A sum of squares for a Heisenberg magnet on a tree of nine sites

Site i has spin sᵢ and spin vector Sᵢ (ħ = 1). Enclose the lowest eigenvalue E₀ of
  (a) H = S₁·S₂ + S₂·S₃ + S₃·S₄ + S₄·S₅ + S₄·S₆ + S₅·S₇ + S₆·S₈ + S₈·S₉, with all spins 1/2
  (b) H = 2S₁·S₂ + 3S₂·S₃ + 2S₃·S₄ + 3S₄·S₅ + 2S₄·S₆ + 3S₅·S₇ + 3S₆·S₈ + 2S₈·S₉, with all spins 1/2

Bounds are rounded outwards (lower ones down, upper ones up). Percentages come from the rounded numbers as printed.

(a) The aim is to write the energy as a constant plus squares A†A, whose means cannot be negative. Write [i j] for 4Sᵢ·Sⱼ. For spins ½, [i j]² = 3 − 2[i j] and [i j][j k] + [j k][i j] = 2[i k]. H is unchanged by the site permutation (1 9)(2 8)(3 6). Average the ground state over the group that this generates, and write ≃ between operators that then have equal means. Let K = 4H ≃ 2[1 2] + 2[2 3] + 2[3 4] + [4 5] + [5 7], and take
  A₁ = 11 + [4 5] + 3[5 7]
    A₁² = 151 + 20[4 5] + 48[5 7] + 6[4 7]
  A₂ = 4 + [1 2] + [2 3]
    A₂² = 22 + 6[1 2] + 6[2 3] + 2[1 3]
  A₃ = 8 + 2[3 4] + [4 5] + 2[4 6]
    A₃² = 91 + 24[3 4] + 14[4 5] + 24[4 6] + 4[3 5] + 8[3 6] + 4[5 6] ≃ 91 + 48[3 4] + 14[4 5] + 8[3 5] + 8[3 6]
Let W = A₁² + 16A₂² + 2A₃², and compare it with the energy term by term:
operator | coefficient in W | in 48K
[1 2] | 16·6 = 96 | 96
[2 3] | 16·6 = 96 | 96
[3 4] | 2·48 = 96 | 96
[4 5] | 20 + 2·14 = 48 | 48
[5 7] | 48 | 48
[4 7] | 6 | 0
[1 3] | 16·2 = 32 | 0
[3 5] | 2·8 = 16 | 0
[3 6] | 2·8 = 16 | 0
1 | 151 + 16·22 + 2·91 = 685 | 0
So 48K ≃ W − 685 − 6[4 7] − 32[1 3] − 16[3 5] − 16[3 6]. As ⟨W⟩ ≥ 0 and each bracket is −3 or 1, 4E₀ ≥ (−685 − 6 − 32 − 16 − 16)/48 = −755/48 ≥ −15.7292.

For an upper bound, take a + b − c − d, where a = (1,2)(3,4)(5,7)(6,8), b = (1,2)(4,6)(5,7)(8,9), c = (2,3)(4,6)(5,7)(8,9), d = (1,2)(3,4)(5,7)(8,9) are products of singlets (↑↓ − ↓↑)/√2, with the free spin up. Between two of them, Sᵢ·Sⱼ is −3/4 or 3/4 times the overlap if their bonds link i to j in an odd or even number of steps, and otherwise 0. So
  ⟨a|H|a⟩ = (3/4)(−1 − 1 − 1 − 1) = −3
  ⟨a|b⟩ = 1/4, ⟨a|H|b⟩ = (3/16)(−1 − 1 − 1 − 1 − 1 − 1) = −9/8
  ⟨a|c⟩ = −1/8, ⟨a|H|c⟩ = (−3/32)(−1 − 1 − 1 − 1 − 1 − 1 − 1) = 21/32
  ⟨a|d⟩ = −1/2, ⟨a|H|d⟩ = (−3/8)(−1 − 1 − 1 − 1 − 1) = 15/8
  ⟨b|H|b⟩ = (3/4)(−1 − 1 − 1 − 1) = −3
  ⟨b|c⟩ = −1/2, ⟨b|H|c⟩ = (−3/8)(−1 − 1 − 1 − 1 − 1) = 15/8
  ⟨b|d⟩ = −1/2, ⟨b|H|d⟩ = (−3/8)(−1 − 1 − 1 − 1 − 1) = 15/8
  ⟨c|H|c⟩ = (3/4)(−1 − 1 − 1 − 1) = −3
  ⟨c|d⟩ = 1/4, ⟨c|H|d⟩ = (3/16)(−1 − 1 − 1 − 1 − 1 − 1) = −9/8
  ⟨d|H|d⟩ = (3/4)(−1 − 1 − 1 − 1) = −3
and ⟨H⟩ = [−3 + 2·(−9/8) − 2·(21/32) − 2·(15/8) − 3 − 2·(15/8) − 2·(15/8) − 3 + 2·(−9/8) − 3]/[1 + 2·(1/4) − 2·(−1/8) − 2·(−1/2) + 1 − 2·(−1/2) − 2·(−1/2) + 1 + 2·(1/4) + 1] = −155/44 ≤ −3.5227.

Hence −3.9323 ≤ E₀ ≤ −3.5227, a gap of 12% of the trial energy's depth below the spectrum's mean (at 0). Numerically (uncertified) E₀ ≈ −3.6992, so the lower bound has 57% of the slack.

(b) Average as before. Let K = 4H ≃ 4[1 2] + 6[2 3] + 4[3 4] + 3[4 5] + 3[5 7], and take
  A₁ = 10 + 2[4 6] + 3[6 8]
    A₁² = 139 + 32[4 6] + 42[6 8] + 12[4 8] ≃ 139 + 32[3 4] + 42[2 3] + 12[2 4]
  A₂ = 7 + [4 5] + 2[5 7]
    A₂² = 64 + 12[4 5] + 20[5 7] + 4[4 7]
  A₃ = 4 + [1 2] + [2 3]
    A₃² = 22 + 6[1 2] + 6[2 3] + 2[1 3]
  A₄ = 5 + [3 4] + [4 5] + [4 6]
    A₄² = 34 + 8[3 4] + 8[4 5] + 8[4 6] + 2[3 5] + 2[3 6] + 2[5 6] ≃ 34 + 16[3 4] + 8[4 5] + 4[3 5] + 2[3 6]
Let W = A₁² + 3A₂² + 13A₃² + 3A₄²:
operator | in W | in 20K
[1 2] | 13·6 = 78 | 80
[2 3] | 42 + 13·6 = 120 | 120
[3 4] | 32 + 3·16 = 80 | 80
[4 5] | 3·12 + 3·8 = 60 | 60
[5 7] | 3·20 = 60 | 60
[2 4] | 12 | 0
[4 7] | 3·4 = 12 | 0
[1 3] | 13·2 = 26 | 0
[3 5] | 3·4 = 12 | 0
[3 6] | 3·2 = 6 | 0
1 | 139 + 3·64 + 13·22 + 3·34 = 719 | 0
So 20K ≃ W − 719 + 2[1 2] − 12[2 4] − 12[4 7] − 26[1 3] − 12[3 5] − 6[3 6]. Thus 4E₀ ≥ (−719 − 6 − 12 − 12 − 26 − 12 − 6)/20 = −39.65.

For an upper bound, take 4a + 3b − 4c − 2d, where a = (1,2)(3,4)(5,7)(6,8), b = (1,7)(2,3)(4,5)(6,8), c = (2,3)(4,6)(5,7)(8,9), d = (1,2)(3,4)(5,7)(8,9). So
  ⟨a|H|a⟩ = (3/4)(−2 − 2 − 3 − 3) = −15/2
  ⟨a|b⟩ = 1/4, ⟨a|H|b⟩ = (3/16)(−2 − 3 − 2 − 3 − 3 − 3) = −3
  ⟨a|c⟩ = −1/8, ⟨a|H|c⟩ = (−3/32)(−2 − 3 − 2 − 2 − 3 − 3 − 2) = 51/32
  ⟨a|d⟩ = −1/2, ⟨a|H|d⟩ = (−3/8)(−2 − 2 − 3 − 3 − 2) = 9/2
  ⟨b|H|b⟩ = (3/4)(−3 − 3 − 3) = −27/4
  ⟨b|c⟩ = −1/8, ⟨b|H|c⟩ = (−3/32)(−3 − 3 − 2 − 3 − 3 − 2) = 3/2
  ⟨b|d⟩ = −1/8, ⟨b|H|d⟩ = (−3/32)(−2 − 3 − 2 − 3 − 3 − 3 − 2) = 27/16
  ⟨c|H|c⟩ = (3/4)(−3 − 2 − 3 − 2) = −15/2
  ⟨c|d⟩ = 1/4, ⟨c|H|d⟩ = (3/16)(−2 − 3 − 2 − 2 − 3 − 2) = −21/8
  ⟨d|H|d⟩ = (3/4)(−2 − 2 − 3 − 2) = −27/4
and ⟨H⟩ = [16·(−15/2) + 24·(−3) − 32·(51/32) − 16·(9/2) + 9·(−27/4) − 24·(3/2) − 12·(27/16) + 16·(−15/2) + 16·(−21/8) + 4·(−27/4)]/[16 + 24·(1/4) − 32·(−1/8) − 16·(−1/2) + 9 − 24·(−1/8) − 12·(−1/8) + 16 + 16·(1/4) + 4] = −1242/143 ≤ −8.6853.

Hence −9.9125 ≤ E₀ ≤ −8.6853, a gap of 14% of the trial energy's depth below the spectrum's mean (at 0). Numerically E₀ ≈ −9.2062, so the lower bound has 58% of the slack.